Classical spins with Kitaev terms on the sodalite net, with J₁, K₁ and J₃

The infinite sodalite net has sites (2,1,0), (1,2,0), (2,0,1), (0,2,1), (1,0,2), (0,1,2), repeated with periods (2,2,2), (2,−2,2) and (−2,2,2), with metric R² = x² + y² + z². Each site has a classical unit vector S in three dimensions, and each pair of class 1 has the energy J₁ S·S′ + K₁ S_γS′_γ and each pair of class 3 has the energy J₃ S·S′. For the separation (x, y, z) from S to S′, n is the shortest integer vector along it, and γ is the axis on which n vanishes.

class | R² | example | pairs per site
1 | 2 | (2,1,0) to (1,2,0) | 2
3 | 6 | (1,2,0) to (2,0,1) | 4

Bound the ground-state energy per site, E₀, for (J₁, K₁, J₃) = (4, 6, −1), (−5, 6, 2), (−4, −2, −1) and (1, 2, 1).

Decimal bounds are rounded outwards (lower ones down, upper ones up). Gaps come from the printed bounds.

The Luttinger–Tisza method relaxes |S| = 1 on every site to ⟨|S|²⟩ = 1 on average. The energy is then a quadratic form in Fourier modes, so E₀ ≥ min λ(k), where λ is the lowest eigenvalue of Λ = ½ Σ M e^(ik·r), summed over the separations r from one sublattice to another, with M the matrix of a bond S·MS′. Here k·r = ux + vy + wz, and the sublattices are those of (0,1,2), (0,2,1), (1,0,2), (1,2,0), (2,0,1) and (2,1,0). The nonzero upper entries are
Λ(1x,2x) = Λ(5x,6x) = (1/2)J₁ e^(i(v−w)) + (1/2)K₁ e^(i(v−w)) + (1/2)J₃(e^(i(2u−v+w)) + e^(i(−2u−v+w)))
Λ(1x,3x) = Λ(1y,3y) = Λ(4x,6x) = Λ(4y,6y) = (1/2)J₁ e^(i(u−v)) + (1/2)J₃(e^(i(−u+v+2w)) + e^(i(−u+v−2w)))
Λ(1x,4x) = Λ(1y,4y) = Λ(3x,6x) = Λ(3y,6y) = (1/2)J₁ e^(i(−u−v)) + (1/2)J₃(e^(i(u+v+2w)) + e^(i(u+v−2w)))
Λ(1x,5x) = Λ(2x,6x) = (1/2)J₁ e^(i(v+w)) + (1/2)K₁ e^(i(v+w)) + (1/2)J₃(e^(i(2u−v−w)) + e^(i(−2u−v−w)))
Λ(1y,2y) = Λ(1z,2z) = Λ(5y,6y) = Λ(5z,6z) = (1/2)J₁ e^(i(v−w)) + (1/2)J₃(e^(i(2u−v+w)) + e^(i(−2u−v+w)))
Λ(1y,5y) = Λ(1z,5z) = Λ(2y,6y) = Λ(2z,6z) = (1/2)J₁ e^(i(v+w)) + (1/2)J₃(e^(i(2u−v−w)) + e^(i(−2u−v−w)))
Λ(1z,3z) = Λ(4z,6z) = (1/2)J₁ e^(i(u−v)) + (1/2)K₁ e^(i(u−v)) + (1/2)J₃(e^(i(−u+v+2w)) + e^(i(−u+v−2w)))
Λ(1z,4z) = Λ(3z,6z) = (1/2)J₁ e^(i(−u−v)) + (1/2)K₁ e^(i(−u−v)) + (1/2)J₃(e^(i(u+v+2w)) + e^(i(u+v−2w)))
Λ(2x,3x) = Λ(2z,3z) = Λ(4x,5x) = Λ(4z,5z) = (1/2)J₁ e^(i(−u−w)) + (1/2)J₃(e^(i(u+2v+w)) + e^(i(u−2v+w)))
Λ(2x,4x) = Λ(2z,4z) = Λ(3x,5x) = Λ(3z,5z) = (1/2)J₁ e^(i(u−w)) + (1/2)J₃(e^(i(−u+2v+w)) + e^(i(−u−2v+w)))
Λ(2y,3y) = Λ(4y,5y) = (1/2)J₁ e^(i(−u−w)) + (1/2)K₁ e^(i(−u−w)) + (1/2)J₃(e^(i(u+2v+w)) + e^(i(u−2v+w)))
Λ(2y,4y) = Λ(3y,5y) = (1/2)J₁ e^(i(u−w)) + (1/2)K₁ e^(i(u−w)) + (1/2)J₃(e^(i(−u+2v+w)) + e^(i(−u−2v+w)))

Symmetric points of the zone, with some exact eigenvalues, are:
k₁ = (0°, 0°, 0°): −J₁ − K₁ − 2J₃ (×3), 0 (×9), and six more
k₂ = (90°, 0°, 0°): J₁ + K₁ − 2J₃ (×3), 0 (×9), and six more
k₃ = (45°, 45°, 0°): −2J₃, −J₁ − K₁, −J₁ (×2), 0 (×3), J₁ (×2), J₁ + K₁, and eight more
k₄ = (45°, 45°, 45°): −J₁ − K₁ (×3), −J₁ (×6), J₁ (×6), J₁ + K₁ (×3)

For (4, 6, −1), the largest singular value of M is 10 in class 1 and 1 in class 3, so term by term E₀ ≥ −2·10 − 4·1 = −24.
In floating point, λ = −8, −16.3923, −11.5685, −10 at the symmetric points. The least found is −16.3923, at k₂. A grid of N steps along each reciprocal period misses at most B(2π/N)²/8, where B sums bounds on Λ's second derivatives in those phases. With B = 57/8, the grids N = 8, 64, 8192 (refined only where needed, in interval arithmetic) each have the least λ = −16.3923, and so prove E₀ ≥ −16.95, −16.4009, −16.3924, in 0.7 s.
Noncoplanar spins, optimized in the 12-site cell with periods (4,0,0), (0,4,0), (0,0,4) (directions not listed), have energies per site, coupling by coupling, of (−7.77284, −4.73304, −3.88642) and E ≤ −16.3923. So −16.3924 ≤ E₀ ≤ −16.3923. Relative to the size of the upper bound, the gaps were 46% (terms) and 0.00061% (Luttinger–Tisza, all from the grid and rounding).

For (−5, 6, 2), the largest singular value of M is 5 in class 1 and 2 in class 3, so term by term E₀ ≥ −2·5 − 4·2 = −18.
Here λ = −5, −11.3160, −6.9128, −5 at the symmetric points. The least found is −11.3160, at k₂. With B = 75/8, the grids N = 8, 64, 8192 each have the least λ = −11.3160, and so prove E₀ ≥ −12.04, −11.328, −11.3161, in 2 s.
Noncoplanar spins, optimized in the 12-site cell with periods (4,0,0), (0,4,0), (0,0,4) (directions not listed), have energies (−770800/160089, −141376/53363, −616640/160089) and E = −8272/731. So −11.3161 ≤ E₀ ≤ −8272/731. The gaps were 59% (terms) and 0.00084% (Luttinger–Tisza, all from the grid and rounding).

For (−4, −2, −1), the largest singular value of M is 6 in class 1 and 1 in class 3, so term by term E₀ ≥ −2·6 − 4·1 = −16.
Here λ = −13.3808, −4, −8.2262, −6 at the symmetric points. The least found is −13.3808, at k₁. With B = 45/8, the grids N = 8, 64, 8192 each have the least λ = −13.38083, and so prove E₀ ≥ −13.82, −13.3877, −13.3809, in 0.9 s.
Noncoplanar spins, optimized in the 6-site cell with periods (2,2,2), (2,−2,2), (−2,2,2) (directions not listed), have energies (−7.9697, −1.4262, −3.9849) and E ≤ −13.3808. So −13.3809 ≤ E₀ ≤ −13.3808. The gaps were 20% (terms) and 0.00075% (Luttinger–Tisza, all from the grid and rounding).

For (1, 2, 1), the largest singular value of M is 3 in class 1 and 1 in class 3, so term by term E₀ ≥ −2·3 − 4·1 = −10.
Here λ = −5, −2, −3.2019, −3 at the symmetric points. The least found is −5, at k₁. With B = 9/2, the grids N = 8, 64, 8192 each have the least λ = −5, and so prove E₀ ≥ −5.35, −5.0055, −5.0001, in 3 s.
Coplanar spins with periods (2,2,2), (2,−2,2), (−2,2,2), pointing along [−1,0,1] at (2,1,0), (0,1,2); [0,−1,−1] at (1,2,0), (1,0,2); [1,1,0] at (2,0,1), (0,2,1), have energies (−1, −2, −2) and E = −5. So −5.0001 ≤ E₀ ≤ −5. The gaps were 100% (terms) and 0.0020% (Luttinger–Tisza, all from the grid and rounding).